The Hartree–Fock weight in triplet H₂CBe, from energy moments

H₂CBe is planar (yz), with C–Be in that order along the twofold axis z. It has C–H = 1.10 Å, C–Be = 1.66 Å and ∠HCBe = 125°. Ĥ is the Coulomb Hamiltonian of 8 electrons (4 more are frozen) in 9 orbitals: 3a₁² 1b₂² 4a₁² 1b₁¹ 5a₁¹ of Hartree–Fock (ROHF) in cc-pVDZ, and the lowest 4 of the 5 virtual combinations closest to the ANO-RCC-MB space. Its rounded integrals define a finite-basis problem, not the continuum one. Energies are in mEh, with totals counted from E(ROHF) = −53.582 Eh. The spin-averaged Fock levels are 3a₁ −871 (56% on C), 1b₂ −547 (55% on C), 4a₁ −486 (65% on C), 1b₁ −126 (85% on C), 5a₁ −103 (98% on Be), 2b₂ 134 (96% on Be), 2b₁ 206 (85% on Be), 6a₁ 463 (45% on Be) and 3b₂ 661 (52% on H). Percentages are uncertified weights of orbitals on sets of like atoms and, below, of vectors in excitations i → a of the ROHF determinant (only the largest are listed).

ψ is the lowest of 1888 ³B₁ states (in C₂v), with energy E₀. Bound w = |⟨Φ|ψ⟩|², for the ROHF determinant Φ, from its Lanczos coefficients a_k (diagonal) and b_k, which encode its energy moments, and a sharp floor under the second level. Bounds are rounded outwards. Widths are taken from the printed bounds; other table entries, intermediate steps and diagnostics use unrounded values.

As exceptions, (V/D)², the share of the variance and the share of the slack come from the printed numbers.

The second ³B₁ level (49% 1b₁ → 2b₁), rounded down, is β = 188. A verified Cholesky factorization of Ĥ − β plus a rank-one term proves that only ψ lies below it (this step needs the whole matrix, and is not timed below). So w is Φ's whole weight below 188. These are the heaviest excitations in ψ, each with the norm V and mean energy D of its part of ĤΦ, and the first-order weight (V/D)² (all uncertified):
excitation | coupling V | energy D | (V/D)² | weight in ψ
1b₂² → 3b₂² | 111 | 1661 | 0.0045 | 0.0040
3a₁ 1b₂ → 6a₁ 3b₂ | 112 | 2001 | 0.0031 | 0.0034
4a₁ 5a₁ → 2b₂² | 20 | 456 | 0.0019 | 0.0027
4a₁ 5a₁ → 1b₁ 2b₁ | 14 | 363 | 0.0015 | 0.0020
4a₁ 1b₁ → 2b₁ 6a₁ | 39 | 935 | 0.0017 | 0.0019

Their V² make up 52% of the variance, b₁² = 228.00². With a₁ = 0, Cantelli's inequality gives w ≥ 188²/(188² + 228.00²) ≈ 0.404. Next, a₂ = 1641.73, so the Ritz values are 820.865 ∓ √(820.865² + 228.00²) = −31.08 and 1672.81. As E₀ is below the first, averaging (Ĥ − 1672.81)² in Φ gives w ≤ (228.00² + 1672.81²)/1703.89² ≈ 0.982 (Gauss). For the other side, the pivots of the Lanczos matrix minus β start from d₁ = −188, with d₂ = 1641.73 − 188 + 228.00²/188 = 1730.2. Closing the chain with a* = β + b₂²/d₂ = 188 + 530.72²/1730.2 = 350.8 makes β an eigenvalue, with the levels −52.2, 188 and 1856.8 (Gauss–Radau) and the lowest eigenvector (1, −0.2291, 0.3017). No spectrum with these moments has less weight below β (Chebyshev–Markov–Stieltjes), so w ≥ 1/(1 + 0.2291² + 0.3017²) ≈ 0.874.

Repeating this for 10 steps (33 ms to find a_k and b_k), the lowest levels also enclose E₀ (Lehmann, Ritz). The last column uses the uncertified w = 0.96458:
k | a_k | b_k | d_k | a* | E₀ ≥ | E₀ ≤ | w ≥ | w ≤ | width/(1 − w)
1 | 0 | 228 | −188 | −89 | −276.6 | 0 | 0.404 | 1 | 17
2 | 1642 | 531 | 1730 | 351 | −52.3 | −31.0 | 0.874 | 0.982 | 3.0
3 | 1683 | 1018 | 1332 | 966 | −40.8 | −34.3 | 0.934 | 0.976 | 1.2
4 | 2412 | 1095 | 1446 | 1017 | −37.8 | −35.6 | 0.954 | 0.972 | 0.51
5 | 2312 | 1395 | 1296 | 1690 | −37.10 | −36.09 | 0.9598 | 0.9692 | 0.27
6 | 3352 | 1672 | 1663 | 1869 | −36.85 | −36.35 | 0.9621 | 0.9675 | 0.15
7 | 3407 | 1623 | 1537 | 1901 | −36.74 | −36.49 | 0.9632 | 0.9663 | 0.088
8 | 3541 | 1652 | 1640 | 1852 | −36.69 | −36.57 | 0.9638 | 0.9655 | 0.048
9 | 3467 | 1530 | 1615 | 1638 | −36.662 | −36.609 | 0.96418 | 0.96501 | 0.023
10 | 3364 | 1683 | 1725 | 1830 | −36.650 | −36.624 | 0.96436 | 0.96481 | 0.013

At k = 3, 73% of the slack is in the lower bound, whose spectrum puts 0.047 at 188. The true second level has 0.0010, and the heaviest excited levels have 0.0067 at 220 (42% 1b₁ → 2b₁), 0.0012 at 399 (69% 4a₁ 5a₁ → 2b₂²) and 0.0015 at 642 (20% 4a₁ 1b₁ → 5a₁ 2b₁), uncertified. Lowering β to 76 or 8 would leave w ≥ 0.844 or 0.490. Knowing E₀ = −36.64 would give Eckart's w ≥ 188/224.64 ≈ 0.836, and Gordon's w ≤ 1/(1 + (36.64/228.00)²) ≈ 0.975, and then [0.951, 0.969] at k = 2, [0.9604, 0.9668] at k = 3 and [0.9632, 0.9656] at k = 4.

Varying C–Be, with new orbitals each time:
C–Be | b₁ | a₂ | b₂ | β | w ≥ (Cantelli) | w at k = 2 | w later | heaviest excitation
1.40 Å | 235 | 1708 | 531 | 235 | 0.499 | [0.905, 0.983] | [0.9685, 0.9713] at k = 6 | 0.38% 1b₂² → 3b₂²
1.66 Å | 228 | 1642 | 531 | 188 | 0.404 | [0.874, 0.982] | [0.9632, 0.9663] at k = 7 | 0.40% 1b₂² → 3b₂²
1.90 Å | 226 | 1528 | 549 | 140 | 0.277 | [0.797, 0.980] | [0.9489, 0.9532] at k = 8 | 0.42% 4a₁ 5a₁ → 2b₂²

So w falls at each step from 1.40 Å to 1.90 Å.